Sharing out the kinetic energy in H₆⁵⁺ as a piece of the body-centred cubic lattice

Nuclei 1–6, each of charge 1, are fixed at (0,0,2), (1,1,1), (1,1,3), (2,2,0), (2,2,2) and (2,2,4), in units of 0.8/√3. An electron in ℝ³, at distances r₁, …, r₆ from them, has H = −½Δ − 1/r₁ − … − 1/r₆ in atomic units. How well do fragments of fewer than 6 nuclei bound its ground energy E from below?

Bounds are rounded outwards (lower ones down, upper ones up). Gaps, and the percentages of them closed, come from the printed bounds.

The point group C₂v makes the sites within {2,3} and {4,6} equivalent. The distances are
site | to 1 | to 2 | to 3 | to 4 | to 5 | to 6
1 | 0 | 0.8 | 0.8 | 1.6 | 1.31 | 1.6
2 | 0.8 | 0 | 0.924 | 0.8 | 0.8 | 1.53
4 | 1.6 | 0.8 | 1.53 | 0 | 0.924 | 1.85
5 | 1.31 | 0.8 | 0.8 | 0.924 | 0 | 0.924

If H is an average of Hamiltonians with charges on fewer sites, E is at least the average of their ground energies, since H's ground state is a trial state for each of these fragments. If each fragment's weight is shared among its images under C₂v, it's enough to match the total charges 1 on {1}, 2 on {2,3}, 2 on {4,6} and 1 on {5}. Single atoms do best with charge 6 each and the weights 1/6, 1/3, 1/3 and 1/6, which gives E ≥ −18. For more sites, a search with linear programs picks weights, and charges in steps of 0.5. Beyond pairs it skips some sets of sites, favouring the most spread out. Pairs are certified in spheroidal coordinates, larger fragments by Birman–Schwinger.

With nearest-neighbour pairs:
−½Δ − 4/r₁ − 2/r₂ (sites 0.8 apart) ≥ −10.599, weight 1/4
−½Δ − 2/r₂ − 4/r₄ (sites 0.8 apart) ≥ −10.599, weight 1/2
−½Δ − 2/r₂ − 4/r₅ (sites 0.8 apart) ≥ −10.599, weight 1/4
The charges add up: (1/4)(4) = 1 on {1}; (1/4)(2) + (1/2)(2) + (1/4)(2) = 2 on {2,3}; (1/2)(4) = 2 on {4,6}; (1/4)(4) = 1 on {5}. So E ≥ −(1/4)(10.599) − (1/2)(10.599) − (1/4)(10.599) ≥ −10.599.

With all pairs:
−½Δ − 3/r₁ − 3/r₅ (sites 1.31 apart) ≥ −7.232, weight 1/3
−½Δ − 3/r₂ − 3/r₆ (sites 1.53 apart) ≥ −6.746, weight 2/3
The charges add up: (1/3)(3) = 1 on {1}; (2/3)(3) = 2 on {2,3}; (2/3)(3) = 2 on {4,6}; (1/3)(3) = 1 on {5}. So E ≥ −(1/3)(7.232) − (2/3)(6.746) ≥ −6.908.

With triples:
−½Δ − 2.5/r₁ − 2/r₄ − 2/r₅ (sites 1.6, 1.31, 0.924 apart) ≥ −6.630, weight 1/20
−½Δ − 2.5/r₁ − 2.5/r₄ − 2.5/r₆ (sites 1.6, 1.6, 1.85 apart) ≥ −6.685, weight 7/20
−½Δ − 1.5/r₂ − 1.5/r₃ − 1.5/r₅ (sites 0.924, 0.8, 0.8 apart) ≥ −5.062, weight 1/4
−½Δ − 2/r₂ − 2/r₃ − 1.5/r₅ ≥ −6.748, weight 11/40
−½Δ − 2/r₂ − 1.5/r₅ − 2/r₆ (sites 0.8, 1.53, 0.924 apart) ≥ −5.829, weight 3/40
The charges add up: (1/20)(2.5) + (7/20)(2.5) = 1 on {1}; (1/4)(3) + (11/40)(4) + (3/40)(2) = 2 on {2,3}; (1/20)(2) + (7/20)(5) + (3/40)(2) = 2 on {4,6}; (1/20)(2) + (1/4)(1.5) + (11/40)(1.5) + (3/40)(1.5) = 1 on {5}. So E ≥ −(1/20)(6.630) − (7/20)(6.685) − (1/4)(5.062) − (11/40)(6.748) − (3/40)(5.829) ≥ −6.230.

With quadruples:
−½Δ − 1.5/r₁ − 1.5/r₂ − 1.5/r₅ − 1.5/r₆ (sites 0.8, 1.31, 1.6, 0.8, 1.53, 0.924 apart) ≥ −6.010, weight 2/3
−½Δ − 1.5/r₂ − 1.5/r₃ − 1.5/r₄ − 1.5/r₆ (sites 0.924, 0.8, 1.53, 1.53, 0.8, 1.85 apart) ≥ −5.769, weight 1/3
The charges add up: (2/3)(1.5) = 1 on {1}; (2/3)(1.5) + (1/3)(3) = 2 on {2,3}; (2/3)(1.5) + (1/3)(3) = 2 on {4,6}; (2/3)(1.5) = 1 on {5}. So E ≥ −(2/3)(6.010) − (1/3)(5.769) ≥ −5.930.

All 6 nuclei together, with 12 Sturmian shells each, give −5.7569 ≤ E ≤ −5.7538 in 2.0 s. Gaps are measured from −5.7538.
fragments | site sets tried | lower | gap/(−E) | previous gap closed | added time
atoms | 4 | −18 | 213% | – | –
nearest-neighbour pairs | 3 | −10.599 | 84% | 60% | 0.2 s
all pairs | 9 | −6.908 | 20% | 76% | 0.2 s
triples | 9 | −6.230 | 8.3% | 59% | 14 s
quadruples | 7 | −5.930 | 3.1% | 63% | 17 s

By weight, the chosen pairs are 1.46 apart, against 1.13 over all 15 pairs. Searching again without one pair and its equivalents takes −6.908 to −7.498 for {1,5} and −7.341 for {2,6}. The pair bound lets each fragment choose its own state, with these uncertified moments:
state | ⟨−½Δ⟩ | ⟨1/r⟩ at 1 | ⟨1/r⟩ at 2,3 | ⟨1/r⟩ at 4,6 | ⟨1/r⟩ at 5
{1,5}, charges 3, 3 | 3.95 | 1.86 | – | – | 1.86
{2,6}, charges 3, 3 | 3.94 | – | 1.78 | 1.78 | –
all 6 | 1.9 | 1.14 | 1.50 | 0.983 | 1.52
On average they pay 3.94 of kinetic energy for 10.8 of attraction, where the real state pays 1.9 for 7.7.

The nuclei repel by at least 14.60, so the −10.599 from nearest-neighbour pairs, unlike the atoms' bound, puts this geometry above −0.5, the energy of hydrogen and 5 distant bare nuclei.